Is there a complete gap above band 2 of a tetragonal lattice with space group P4nc?

An atom in the infinite continuum has H = −∇² + V with

V = 2 (cos x cos z + cos y cos z) − 2.5 sin 2z + 2 (sin 2x sin y − sin x sin 2y).

The coordinates are the phases bᵢ·r of the cell's reciprocal basis, so ∇² = ∂x² + ∂y² + 0.75∂z², with energies in units of ħ²b₁²/2m. Reciprocal vectors G = (h, j, l) have integer entries, and |G|² = h² + j² + 0.75l². Bound Δ = min E₃(k) − max E₂(k), over the whole Brillouin zone of the primitive cell.

Bounds are rounded outwards (lower ones down, upper ones up), and squared distances are rounded up. Percentages and bounds on Δ come from the printed numbers, unless marked “before rounding” or “by slope”.

Term by term V ≥ −(2×2 + 2.5×1 + 2×2) = −10.5, and subdividing the cell proves V ≥ v = −5.82. Treated as separate oscillators (uncertified), the wells give Δ ≈ 1.5.

well at (in units of π) | per primitive cell | V | curvatures κ | quanta √(2κ) | lowest level
(0.75, 0.38, 0.23) | 8 | −5.82 | 3.78, 8.23, 10.4 | 2.75, 4.06, 4.56 | −0.14
(0, 0, 1.18) | 2 | −5.64 | 1.69, 1.69, 9.31 | 1.84, 1.84, 4.32 | −1.64

Symmetry and time reversal leave 1/16 of the zone, a polyhedron with corners Γ = (0, 0, 0), Z = (0, 0, 1/2), X = (1/2, 0, 0), R = (1/2, 0, 1/2), M = (1/2, 1/2, 0) and A = (1/2, 1/2, 1/2), where |k|² ≤ 11/16. Plane waves up to a cutoff give upper bounds. On the rest H(k) ≥ d(G) = (|G| − |k|max)² − 5.82. If every d exceeds −0.9, subtracting Σ V|G⟩⟨G|V/(d + 0.9) over them (Schur) gives a lower matrix, whose levels below −0.9 are lower bounds at every k. Where a coarse search puts the edges, the two matrices give:

G² up to | waves | least d | E₂ at A | E₃ at M
3 | 29 | (√4 − 0.829)² − 5.82 ≈ −4.4 | ≤ −1.007, no lower bound | ≤ −0.323, no lower bound
5.75 | 81 | (√6.75 − 0.829)² − 5.82 ≈ −2.7 | ≤ −1.813, no lower bound | ≤ −0.998, no lower bound
9.75 | 147 | (√10 − 0.829)² − 5.82 ≈ −0.4 | [−2.772, −2.048] | [−2.677, −1.146]
14.75 | 277 | (√15.75 − 0.829)² − 5.82 ≈ 4.0 | [−2.154, −2.122] | [−1.279, −1.235]
20 | 455 | (√20.75 − 0.829)² − 5.82 ≈ 8.1 | [−2.1386, −2.1336] | [−1.2522, −1.2465]

With 455 waves, the symmetry points and corners show that Δ ≤ −1.246 + 2.139 = 0.893:

k | levels for V = 0 | lower bands, roughly | E₂ | E₃
Γ | 0, 3/4 (×2) | −2.20 | [−2.162, −2.158] | [−1.047, −1.041]
Z | 3/16 (×2), 19/16 (×8) | −2.18 | [−2.180, −2.176] | [−1.005, −0.999]
X | 1/4 (×2), 1 (×4) | −2.16 | [−2.160, −2.156] | [−1.217, −1.211]
R | 7/16 (×4) | −2.16 | [−2.160, −2.155] | [−1.218, −1.211]
M | 1/2 (×4) | −2.14 | [−2.139, −2.135] | [−1.253, −1.246]
A | 11/16 (×8) | −2.14 | [−2.139, −2.133] | [−1.205, −1.197]

In between, use that H(k) − |k|² is affine in k. Cut the domain into eight cells and freeze the two lowest states of each centre. Their top Ritz value is at least E₂ and convex in k, so the corners prove E₂ ≤ −2.000:

corners (worst 6 cells) | top Ritz value there
(1/4, 1/4, 1/4), X, R, A | −2.102, −2.045, −2.094, −2.000
(1/4, 1/4, 1/4), X, M, A | −2.102, −2.030, −2.064, −2.014
Γ, Z, R, (1/4, 1/4, 1/4) | −2.046, −2.112, −2.022, −2.110
Γ, X, R, (1/4, 1/4, 1/4) | −2.030, −2.082, −2.036, −2.110
(1/4, 1/4, 0), X, M, (1/4, 1/4, 1/4) | −2.126, −2.074, −2.043, −2.103
(1/4, 1/4, 1/4), (1/4, 1/4, 1/2), R, A | −2.108, −2.135, −2.078, −2.044

For E₃, cut the domain afresh, and in each cell add to the lower matrix a large multiple of the projector on the centre's two lowest states. That has rank two, so the least eigenvalue μ is still at most E₃. For any point c, μ − |k − c|² is concave in k, so its least value at the corners bounds the whole cell. With rounded entries this gives E₃ ≥ −1.371:

corners (worst 6 cells) | μ there | c | squared distance to c | least difference
(1/4, 1/4, 1/4), Z, R, A | −1.170, −1.106, −1.262, −1.321 | (0.41, 0.31, 0.5) | 0.077, 0.265, 0.105, 0.045 | −1.371
(1/4, 1/4, 1/4), X, M, A | −1.181, −1.232, −1.288, −1.247 | (0.5, 0.31, 0.2) | 0.068, 0.127, 0.067, 0.104 | −1.359
(1/4, 1/4, 0), X, M, (1/4, 1/4, 1/4) | −1.186, −1.246, −1.325, −1.174 | (0.5, 0.33, 0) | 0.069, 0.109, 0.029, 0.116 | −1.355
Γ, Z, R, (1/4, 1/4, 1/4) | −1.075, −1.037, −1.309, −1.172 | (0.38, 0, 0.38) | 0.253, 0.156, 0.026, 0.093 | −1.335
Γ, X, R, (1/4, 1/4, 1/4) | −1.126, −1.256, −1.262, −1.189 | (0.38, 0, 0.26) | 0.196, 0.066, 0.058, 0.080 | −1.322
(1/4, 1/4, 1/4), (1/2, 1/4, 1/4), R, A | −1.187, −1.223, −1.228, −1.268 | (0.5, 0.29, 0.5) | 0.111, 0.049, 0.085, 0.045 | −1.313

Conversely, E₂ ≥ −2.1386 at A and E₃ ≤ −1.2465 at M, so Δ ≤ 0.8921. The slack is the distance to that, as a share of its size. Now bisect the worst cell repeatedly, each half keeping its parent's bound if that is better. Here the corner values and distances aren't rounded. For comparison, the last column uses only that √(E + 5.82) has slope at most 1 in k, with at least as many cells.

cells | max E₂ ≤ | min E₃ ≥ | Δ ≥ | slack | time | Δ ≥, by slope
3 + 3 | −1.911 | −1.435 | 0.476 | 47% | 2.3 s | −2.834
8 + 8 | −2.000 | −1.366 | 0.634 | 29% | 8.6 s | −1.981
40 + 40 | −2.098 | −1.266 | 0.832 | 6.7% | 46 s | −0.877
200 + 200 | −2.128 | −1.253 | 0.875 | 1.9% | 200 s | −0.019
800 + 200 | −2.133 | −1.253 | 0.880 | 1.4% | 300 s | 0.349

So 0.880 ≤ Δ ≤ 0.8921, and the gap is complete. Before rounding, the cutoff's uncertainty in the two levels behind the upper bound makes up nearly all of this interval. The cells that could still hold the edges are too spread out to locate them. The oscillator estimate is about 1.7 times the gap.

The same proof at other depths gives:

V scaled by | max E₂ | min E₃ | Δ
0.25 | [0.266, 0.273] | [0.372, 0.374] | [0.099, 0.108]
0.5 | [−0.414, −0.408] | [0.007, 0.011] | [0.415, 0.425]
0.75 | [−1.234, −1.227] | [−0.550, −0.547] | [0.677, 0.687]
1 | [−2.1386, −2.133] | [−1.253, −1.2465] | [0.880, 0.8921]